Weighted clusters for the spin-1/2 XY model on the pendant-spin hexaboride net, J = (−1, −1, 0.4), Δ = 0

Spins 1/2 sit on the infinite hexaboride net with one extra site hanging from every site. Its 3D cell has twelve sites (A1 to A6, B1 to B6), and A5(1,0,0) is A5 shifted by (1,0,0) cells. Each cell's 21 bonds form three symmetry classes:
class 1, J₁ = −1: A1–A2, A1–A3, A1–A4, A1–A6, A2–A3, A2–A4, A2–A5, A3–A5, A3–A6, A4–A5, A4–A6, A5–A6 (making octahedra)
class 2, J₂ = −1: A1–A5(1,0,0), A2–A6(0,−1,0), A3–A4(0,0,−1) (making dimers)
class 3, J₃ = 0.4: A1–B1, A2–B2, A3–B6, A4–B5, A5–B4, A6–B3 (to the pendant sites, making dimers)
H = Σ J (SˣᵢSˣⱼ + SʸᵢSʸⱼ + Δ SᶻᵢSᶻⱼ) counts each bond once, with Δ = 0 and ħ = 1. Bound the ground-state energy per site, e.

Bounds are rounded outwards (lower ones down, upper ones up). Gaps and percentages come from the printed numbers.

Let t₁, t₂, t₃ be the means of ⟨SˣSˣ + SʸSʸ⟩ over each class and z₁, z₂, z₃ those of ⟨SᶻSᶻ⟩ over each class. Then e = −t₁ − 0.25 t₂ + 0.2 t₃. One bond splits by its total Sᶻ, with levels −0.5, 0.5, 0 in classes 1 and 2; −0.2, 0.2, 0 in class 3. Term by term, e ≥ −(5/4) × 0.5 − (1/2) × 0.2 = −0.7250.

Any state bounds e from above. These repeat a unit along the given cell vectors, perhaps with commuting or disjoint gates on top, so that interval arithmetic can evaluate them on the infinite lattice.
optimized unit | repeated by | e ≤
twelve unentangled spins | (1,0,0) (0,1,0) (0,0,1) | −0.3625 + 10⁻⁶
twelve spins with 21 commuting gates exp(−iθSᶻSᶻ), one a bond, in local axes | (1,0,0) (0,1,0) (0,0,1) | −0.3855
one 12-site cluster | (1,0,0) (0,1,0) (0,0,1) | −0.3851
one 12-site cluster joined by two 4-site gates | (1,0,0) (0,1,0) (0,0,1) | −0.3885

For Anderson's cluster bound, spread one cell's total couplings, −12 for t₁, −3 for t₂, 2.4 for t₃, 0 for z₁, 0 for z₂ and 0 for z₃, over the matching terms in a cluster, to make an operator W. Averaged over its symmetry copies, ⟨W⟩ = 12e in the ground state, so e ≥ λ/12 for its lowest eigenvalue λ. The weights can be tuned, and other terms added with weights that cancel over equivalent places, since neither changes that average. These are six of 42 clusters tried with tuned weights, each the best trade-off of bound and simplicity in its size range, except V, picked as a weaker contrast:
I, a class-2 bond with four of its ten neighbours: A1, A5(1,0,0), B1, A2, A3, A4
II, A1 with its six neighbours: A1, A5(1,0,0), B1, A2, A3, A4, A6
III, a class-1 bond with its eight neighbours: A1, A2, A3, A4, A5, A6, B1, B2, A5(1,0,0), A6(0,−1,0)
IV, a class-1 triangle with its nine neighbours: A1, A2, A4, A3, A5, A6, B1, B2, B5, A3(0,0,1), A5(1,0,0), A6(0,−1,0)
V, a class-1 square with six of its ten neighbours and two further sites: A1, A2, A5, A6, A3, A4, B5, B6, A1(−1,0,0), A2(0,1,0), A5(1,0,0), A6(0,−1,0)
VI, a class-1 bond with its eight neighbours and four further sites: A1, A2, A3, A4, A5, A6, B1, B2, A5(1,0,0), A6(0,−1,0), B5, B6, A3(0,0,1), A4(0,0,−1)

The table has certified lower bounds on e, with the number of free weights in brackets. The gap is from a row's best bound to the best trial state's energy, relative to that energy's magnitude, 0.3885.
cluster | sites | bonds by class | equal weights | tuned weights | added pair terms | added four-site terms | gap | seconds
I | 6 | 5+1+1 | −0.4443 | −0.4360 (4) | −0.4357 (8) | −0.4357 (28) | 12% | 0.3
II | 7 | 8+1+1 | −0.4295 | −0.4181 (2) | none free | −0.4181 (3) | 7.6% | 0.4
III | 10 | 12+2+2 | −0.4170 | −0.4086 (8) | −0.4066 (18) | not run | 4.7% | 2
IV | 12 | 12+3+3 | −0.4090 | −0.4039 (4) | −0.4037 (8) | not run | 3.9% | 1
V | 12 | 12+4+2 | −0.4110 | −0.4105 (2) | −0.4103 (6) | −0.4103 (73) | 5.6% | 6
VI | 14 | 12+4+4 | −0.4039 | −0.4014 (12) | −0.3991 (44) | not run | 2.7% | 20
On VI, tuned weights close 16% of the gap from −0.4039 and added pair terms 15%. The 10 sites of III beat the 12 of V by 0.0037.

Number the sites of IV from 1 to 12. Each row's terms share its weight evenly.
for | terms | equal weight | mean in a ground state of that W | tuned weight
t₁ | 1–2, 1–3, 2–3 | −3 | 0.261 | −11.85
t₁ | 1–4, 1–6, 2–4, 2–5, 3–5, 3–6 | −6 | 0.276 | −0.22
t₁ | 4–5, 4–6, 5–6 | −3 | 0.297 | 0.07
t₂ | 1–11, 2–12, 3–10 | −3 | 0.298 | −3
t₃ | 1–7, 2–8, 3–9 | 2.4 | −0.285 | 2.4
z₁ | 1–2, 1–3, 2–3 | 0 | −0.026 | −7.59
z₁ | 1–4, 1–6, 2–4, 2–5, 3–5, 3–6 | 0 | −0.035 | 6.81
z₁ | 4–5, 4–6, 5–6 | 0 | −0.050 | 0.78
z₂ | 1–11, 2–12, 3–10 | 0 | −0.054 | 0
z₃ | 1–7, 2–8, 3–9 | 0 | −0.042 | 0
Equal weights let t₁ be 0.261 on 1–2 but 0.297 on the equivalent 4–5. Tuning gives these two terms the weights −4.0 and 0.023, and both means become 0.281 in a mixture of the tuned W's lowest states. For total Sᶻ = 0, 1, 2, 3, 4, W's lowest levels are −4.8466, −4.8474, −4.7907, −4.6070, −4.1234, and no other sector goes below the least of them. With these rounded weights, interval Cholesky factorization proves W ≥ −4.8474, so e ≥ −0.4040. The table's −0.4039 comes from a separate certificate, with the weights tuned to seven decimals.

That optimum still tells apart operators that the lattice makes equivalent. Added terms equalize the set below, the best of up to four tried, using one of the four further free weights.
added terms | mean beforehand | weight
Sᶻ₁Sᶻ₈, Sᶻ₁Sᶻ₉, Sᶻ₂Sᶻ₇, Sᶻ₂Sᶻ₉, Sᶻ₃Sᶻ₇, Sᶻ₃Sᶻ₈ | −0.007 | 0.211
Sᶻ₄Sᶻ₇, Sᶻ₄Sᶻ₈, Sᶻ₅Sᶻ₈, Sᶻ₅Sᶻ₉, Sᶻ₆Sᶻ₇, Sᶻ₆Sᶻ₉ | −0.018 | −0.211
The ten earlier weights are now −11.763, −0.354, 0.117, −3, 2.4, −7.421, 6.655, 0.766, 0, 0. With this rounding, W ≥ −4.8456, so e ≥ −0.4038, a gain of 0.0002. The table's −0.4037 comes from a separate certificate, with all eight free weights tuned to seven decimals.

The best lower bound is the table's entry for VI with added pair terms, whose certificate isn't printed. So −0.3991 ≤ e ≤ −0.3885, which is 0.0260 to 0.0366 below the unentangled state's −0.3625. Quantum Monte Carlo on 768 sites at temperature 1/40 gives an uncertified −0.3894 ± 0.0001, 92% of the way from the lower bound to the upper.
uncertified mean | optimum of cluster VI | best trial state | difference × coefficient in e
t₁ | 0.2807 | 0.2756 | 0.0051
t₂ | 0.2668 | 0.2452 | 0.0054
t₃ | −0.2582 | −0.2583 | −0.00002
z₁ | −0.0357 | −0.0317 | 0.0000
z₂ | −0.0277 | −0.0260 | 0.0000
z₃ | −0.0199 | −0.0206 | 0.0000
The last column adds up to 0.0105, which differs from cluster VI's gap of 0.0106 owing to rounding.

Retuning cluster IV, without added terms, at other values of Δ gives these bounds, beside some of its uncertified means:
Δ | e ≥ | z₁ | z₂ | z₃
−0.6 | −0.4328 | −0.04 | −0.05 | −0.003
−0.4 | −0.4221 | −0.04 | −0.05 | −0.01
−0.2 | −0.4125 | −0.04 | −0.04 | −0.02
0.2 | −0.3967 | −0.03 | −0.03 | −0.04
0.4 | −0.3909 | −0.03 | −0.02 | −0.04
0.8 | −0.3836 | −0.02 | −0.02 | −0.07
Used as a trial state at another Δ, the original ground state has energy e + (−z₁ − 0.25 z₂ + 0.2 z₃)(Δ), which can't be below that row's bound. Since e ≤ −0.3885, Δ = 0.8 gives −z₁ − 0.25 z₂ + 0.2 z₃ ≥ (−0.3836 + 0.3885)/0.8 ≥ 0.006 and Δ = −0.6 gives −z₁ − 0.25 z₂ + 0.2 z₃ ≤ (−0.4328 + 0.3885)/(−0.6) ≤ 0.074.